A band-filling lower bound for the Kondo lattice model on the square lattice at n = 1

Spin-½ electrons move on an infinite two-dimensional lattice. Each site i also has a localized spin ½, labelled i′. The bond vectors, in the lattice basis, are (1,0), (0,1). Each site has four bonds.

  H = −Σ_bonds t T_ij + Σ_sites J_K S_i·S_i′,

with T_ij = Σ_σ (c†_iσ c_jσ + h.c.), n_i = n_i↑ + n_i↓ and S_i the spin at i. Here t = 1 and J_K = 3. There is n = 1 electron per site, and e is the ground-state energy per site. How well does Pauli's principle for composite fermions bound e?

Bounds are rounded outwards (lower ones down, upper ones up). Gaps and percentages come from the printed numbers.

All sites are equivalent, so a ground state averaged over lattice symmetries and spin rotations has ⟨n_iσ⟩ = 1/2. Let F_i = (S_i′·σ)c_i, with σ the Pauli matrices, and y = S_i·S_i′. Summed over spin, c†F = 2y and F†F = (3/4)n_i − 2y. The mean anticommutators are 1 for c and 3/4 − 2⟨y⟩ for F, with no cross term, and ⟨y⟩ ≥ −3/4 makes the latter at most 9/4. For any μ and λ, H − (μ − 3λ/4)N is a quadratic form in (c, F), and each level ε of the hopping matrix gives it the block [[ε − μ, 0.75 + λ/2], [0.75 + λ/2, λ]]. Since 0 ≤ A†A ≤ {A, A†} for any sum A of these operators, the matching block of occupations lies between 0 and diag(1, 9/4). Its least energy f is the sum of the negative eigenvalues of that diagonal matrix times the form's block. They solve E² − τE + D = 0, with τ the product's trace and D its determinant. With both spins,
  e ≥ μ − 0.75λ + 2 avg f(ε),
where avg is the mean over the levels.

The band is ε = −2 cos k₁ − 2 cos k₂. Let w sum the products of t over the walks of j steps from the origin to each site. By j:
    1: 1 on (−1,0), (0,−1), (0,1), (1,0). Σw² = 4.
    2: 4 on (0,0); 2 on (−1,−1), (−1,1), (1,−1), (1,1); 1 on (−2,0), (0,−2), (0,2), (2,0). Σw² = 36.
    3: 9 on (−1,0), (0,−1), (0,1), (1,0); 3 on (−2,−1), (−2,1), (−1,−2), (−1,2), (1,−2), (1,2), (2,−1), (2,1); 1 on (−3,0), (0,−3), (0,3), (3,0). Σw² = 400.
    4: 36 on (0,0); 24 on 4 sites; 16 on 4 sites; 6 on 4 sites; 4 on 8 sites; 1 on 4 sites. Σw² = 4900.
    5: 100 on 4 sites; 50 on 8 sites; 25 on 4 sites; 10 on 8 sites; 5 on 8 sites; 1 on 4 sites. Σw² = 63504.
    6: 400 on (0,0); 300 on 4 sites; 225 on 4 sites; 120 on 4 sites; 90 on 8 sites; 36 on 4 sites; 20 on 4 sites; 15 on 8 sites; 6 on 8 sites; 1 on 4 sites. Σw² = 853776.
The moment M_j = avg ε^j is (−1)^j w at the start, and M_2j = Σw². So M_2 = 4, M_4 = 36, M_6 = 400 and M_8 = 4900, and odd ones vanish.

A site's |t| add up to 4, so x = ε/4 lies in [−1, 1], and any polynomial p(x) ≤ f there gives a bound. It suffices that p ≤ 0, p ≤ τ and p² − τp + D ≥ 0, which exact root isolation confirms. The mean of x^j is M_j/4^j, shown rounded where it is long.
  μ = −0.5, λ = 0.2: τ = ε + 0.95, D = 0.45ε − 1.400625, p = −1.234x² + 1.969x − 0.838, and −0.65 + 2(−0.838 − 1.234 × 0.25) gives e ≥ −2.9430.
  μ = −0.5, λ = 0.2: τ = ε + 0.95, D = 0.45ε − 1.400625, p = 0.311x⁴ − 0.033x³ − 1.441x² + 1.971x − 0.809, and −0.65 + 2(−0.809 − 1.441 × 0.25 + 0.311 × 0.14063) gives e ≥ −2.9011.
  μ = −0.4, λ = 0.2: τ = ε + 0.85, D = 0.45ε − 1.445625, p = −0.356x⁶ − 0.059x⁵ + 0.754x⁴ + 0.006x³ − 1.551x² + 2.036x − 0.852, and −0.55 + 2(−0.852 − 1.551 × 0.25 + 0.754 × 0.14063 − 0.356 × 25/256) gives e ≥ −2.8870.
For the last, with each entry rounded from its exact value:
ε | τ | D | roots | f | p
−4 | −3.150 | −3.246 | −3.968, 0.818 | −3.968 | −3.988
−3 | −2.150 | −2.796 | −3.063, 0.913 | −3.063 | −3.065
−2 | −1.150 | −2.346 | −2.211, 1.061 | −2.211 | −2.215
−1 | −0.150 | −1.896 | −1.454, 1.304 | −1.454 | −1.455
0 | 0.850 | −1.446 | −0.850, 1.700 | −0.850 | −0.852
1 | 1.850 | −0.996 | −0.436, 2.286 | −0.436 | −0.437
2 | 2.850 | −0.546 | −0.180, 3.030 | −0.180 | −0.181
3 | 3.850 | −0.096 | −0.025, 3.875 | −0.025 | −0.034
4 | 4.850 | 0.354 | 0.074, 4.776 | 0 | −0.022

Upper bounds come from trial states. Uncorrelated sites, filled at random so as to minimize just the on-site terms, have energy −2.25. A Fermi sea among frozen local spins (hardly any net spin) gives e ≤ −1.8822. Separate strips holding 4/5 of the bonds, in matrix-product states of bond dimension 120, give e ≤ −2.6018. A gap is the distance from a lower bound to −2.6018, relative to the energy −2.25 + 2.6018 = 0.3518 gained over the uncorrelated sites.

Higher degrees use longer walks:
highest degree allowed | μ | λ | lower bound | gap | seconds
2 | −0.5 | 0.2 | −2.9430 | 97% | 0.2
4 | −0.5 | 0.2 | −2.9011 | 85% | 0.2
6 | −0.4 | 0.2 | −2.8870 | 81% | 0.2
8 | −0.39 | 0.19 | −2.8828 | 80% | 0.2
12 | −0.39 | 0.2 | −2.8822 | 80% | 0.2
16 | −0.4 | 0.2 | −2.8818 | 80% | 0.3
24 | −0.4 | 0.2 | −2.8816 | 80% | 0.6

Bounding the two parts of H separately gives −1.6374 for the free band (at degree 24) and −2.25 for the on-site term, or −3.8874 together, a gap of 365%. The table's last row closes 78% of that. With λ = 0, which leaves out the identity for F†F, degree 24 gives −2.9299 in place of −2.8816.

Anderson's bound instead spreads one cell of H over equivalent terms of an operator h on the sites 00 01 02 11, numbered from 1, and takes its lowest level over all particle numbers. Sites are named by position, so 10 is the site at (1,0). The best weights round to
  h = −2(T_12 + T_23 + T_24)/3 + 0.03(S_1·S_1′ + S_3·S_3′ + S_4·S_4′)/3 + 2.97 S_2·S_2′.
With 0, 1, 2, … electrons the lowest levels are about 0.00, −2.72, −2.947, −2.953, −2.959, −2.953, −2.947, −2.72, 0.00. The proved minimum gives e ≥ −2.9586.
Below, J_K varies, and new upper bounds are from mean-field states or uncorrelated sites.
J_K | separate parts | degree 24 | cluster | upper bound
0.75 | −2.1999 | −1.7787 | −2.3365 | −1.6495
1.5 | −2.7624 | −2.0780 | −2.4378 | −1.7090
3 | −3.8874 | −2.8816 | −2.9586 | −2.6018
6 | −6.1374 | −4.8438 | −4.8132 | −4.5000
12 | −10.6374 | −9.1663 | −9.1499 | −9.0000
The cluster beats the degree-24 bound at J_K = 6 and 12.

Result: −2.8816 ≤ e ≤ −2.6018, a gap of 80%. The lower bound comes from band filling at degree 24, by a separate certificate that is not shown.